Bounds on ground-state correlations in the spinless t–V model on the ladder with unequal legs at n = 1/3

Spinless fermions move on an infinite one-dimensional lattice with sites A and B in each cell. Each cell's bonds, with the far end's cell offset in brackets, are of three types:
  α (one leg): A–A(1), with t = 1, V = −1
  β (the other leg): B–B(1), with t = 0.3, V = −0.3
  γ (rungs): A–B, with t = 0.5, V = −0.5
Each site has three bonds.

  H = Σ_bonds [−t T_ij + V n_i n_j],

with T_ij = c†_i c_j + h.c. and n_i = c†_i c_i. There are n = 1/3 fermions per site, or 2/3 per cell, and e is the ground-state energy per site. What can be proved about ⟨n(B0) n(B1)⟩ and ⟨T(B0,B1)⟩ and about other local means, in any ground state averaged over the translations and point symmetries of H? Sites are named by position, so B1 is site B of cell 1.

Bounds and proved ranges are rounded outwards (lower ends down, upper ends up). Percentages and ratios come from the printed numbers.

The state's expectation values (moments) have the given density, and obey four more kinds of constraint. Minimizing and maximizing a mean over all symmetric moments that do so is a semidefinite program, whose dual certifies the range.

Positivity: ⟨O†O⟩ ≥ 0 for every O on one bond, and for all linear combinations of the following. Operators are taken from windows: those of radius 0 to 7, counted in bonds, around the sites B0 B1 hold 2, 6, 10, 14, 18, 22, 26 and 30 sites. The largest supplies c_i. That of radius 4 supplies n_i; c†_i c_j; c_i c_j; ñ_i c_j. Here a pair i, j is a bond; ñ_i = n_i − ½. Adjoints are included. Positivity is also imposed for all O on the sites A0 A1 B1 A2 B2 A3. These involve 678 moments and give e ≥ −0.52531.

Energy: a ground state lies below every trial state. Uncorrelated sites, filled at random, have energy −0.1. A Hartree–Fock state with about equal densities on equivalent sites gives e ≤ −0.51098. Matrix-product states of bond dimension 16, 40 and 100 give e ≤ −0.51634, −0.51750 and −0.51764. So the moments' energy is held below −0.51764.

Stationarity: ⟨[H, O]⟩ = 0 for every number-conserving O. A search among O of low degree gave 15 independent equations with no new moments, raising the bound to −0.52477. An example follows.
O = c†_i c_j − h.c., with i = B0, j = A0, gives after merging equivalent terms
  −⟨n(A0)⟩ + ⟨n(B0)⟩ + 1.4⟨T(A0,B1)⟩ + 2⟨n(A1) T(A0,B0)⟩ − 0.6⟨n(B1) T(A0,B0)⟩ = 0.
From the best trial state's unrounded means these terms are about −0.56, 0.10, 0.16, 0.32 and −0.02, which cancel to two decimals. Without stationarity, the moments found at the lowest and highest ⟨n(B0) n(B1)⟩ make it −0.07 and 0.07.

Stability: the state is a ground state of H − μN for some chemical potential μ, so ⟨O†[H − μN, O]⟩ ≥ 0. This is imposed for linear combinations of one-site operators from the window of radius 4. Since μ is unknown, they have to conserve N. For Hermitian O it is the sum rule ⟨[O, [H, O]]⟩ ≥ 0:
  O = n(B0) gives 0.5⟨T(A0,B0)⟩ + 0.6⟨T(B0,B1)⟩ ≥ 0.

The table has the proved ranges as constraints are added, and then as some are weakened again.
constraints | ⟨n(B0) n(B1)⟩ | ⟨T(B0,B1)⟩ | seconds
single bonds and energy | 0.000 to 0.371 | −0.475 to 0.878 | 0.1
positivity and energy | 0.000 to 0.088 | −0.007 to 0.302 | 4
+ stationarity | 0.000 to 0.067 | 0.009 to 0.295 | 4
+ stability | 0.000 to 0.067 | 0.009 to 0.295 | 4
all four, with the mean-field ceiling −0.51098 | 0.000 to 0.093 | −0.016 to 0.344 | 4
no energy ceiling | 0.000 to 0.513 | −0.182 to 0.607 | 3
no energy ceiling and no stability | 0.000 to 0.514 | −0.609 to 0.611 | 3
For ⟨n(B0) n(B1)⟩, stationarity narrows the range by 24%. With no ceiling it is 7.7 times as wide. For ⟨T(B0,B1)⟩, stationarity narrows the range by 7.4%. With no ceiling it is 2.8 times as wide, and there stability cuts 35% of the range.

With all constraints, the proved ranges are these, beside uncertified values.
mean | bonds apart | proved range | best trial state | mean field
⟨n(A0)⟩ | 0 | 0.485 to 0.607 | 0.563 | 0.588
⟨n(B0)⟩ | 0 | 0.059 to 0.182 | 0.104 | 0.079
⟨T(B0,B1)⟩ | 1 | 0.009 to 0.295 | 0.106 | 0.058
⟨T(A0,A1)⟩ | 1 | 0.508 to 0.591 | 0.548 | 0.549
⟨T(A0,B0)⟩ | 1 | 0.250 to 0.386 | 0.344 | 0.352
⟨T(B0,B2)⟩ | 2 | −0.131 to 0.196 | 0.012 | −0.025
⟨T(A0,A2)⟩ | 2 | −0.229 to −0.001 | −0.149 | −0.192
⟨T(A0,B1)⟩ | 2 | 0.091 to 0.149 | 0.115 | 0.110
⟨T(A0,A3)⟩ | 3 | −0.180 to 0.022 | −0.069 | −0.048
⟨n(B0) n(B1)⟩ | 1 | 0.000 to 0.067 | 0.013 | 0.005
⟨n(A0) n(A1)⟩ | 1 | 0.179 to 0.328 | 0.262 | 0.270
⟨n(A0) n(B0)⟩ | 1 | 0.002 to 0.106 | 0.035 | 0.015
⟨n(B0) n(B2)⟩ | 2 | 0.000 to 0.087 | 0.011 | 0.006
⟨n(A0) n(B1)⟩ | 2 | 0.028 to 0.105 | 0.052 | 0.043
⟨n(A0) n(A2)⟩ | 2 | 0.217 to 0.358 | 0.300 | 0.337
⟨n(B0) n(B3)⟩ | 3 | 0.000 to 0.090 | 0.009 | 0.006

The ranges prove, for instance, ⟨n(A0)⟩ > ⟨n(B0)⟩, ⟨T(A0,A1)⟩ > ⟨T(B0,B1)⟩, ⟨T(A0,A1)⟩ > ⟨T(A0,B0)⟩ and ⟨n(A0) n(A1)⟩ > ⟨n(B0) n(B1)⟩. They exclude none of the mean-field values. The energy itself is known to 1.7% of the 0.41764 gained over the uncorrelated sites: −0.52477 ≤ e ≤ −0.51764.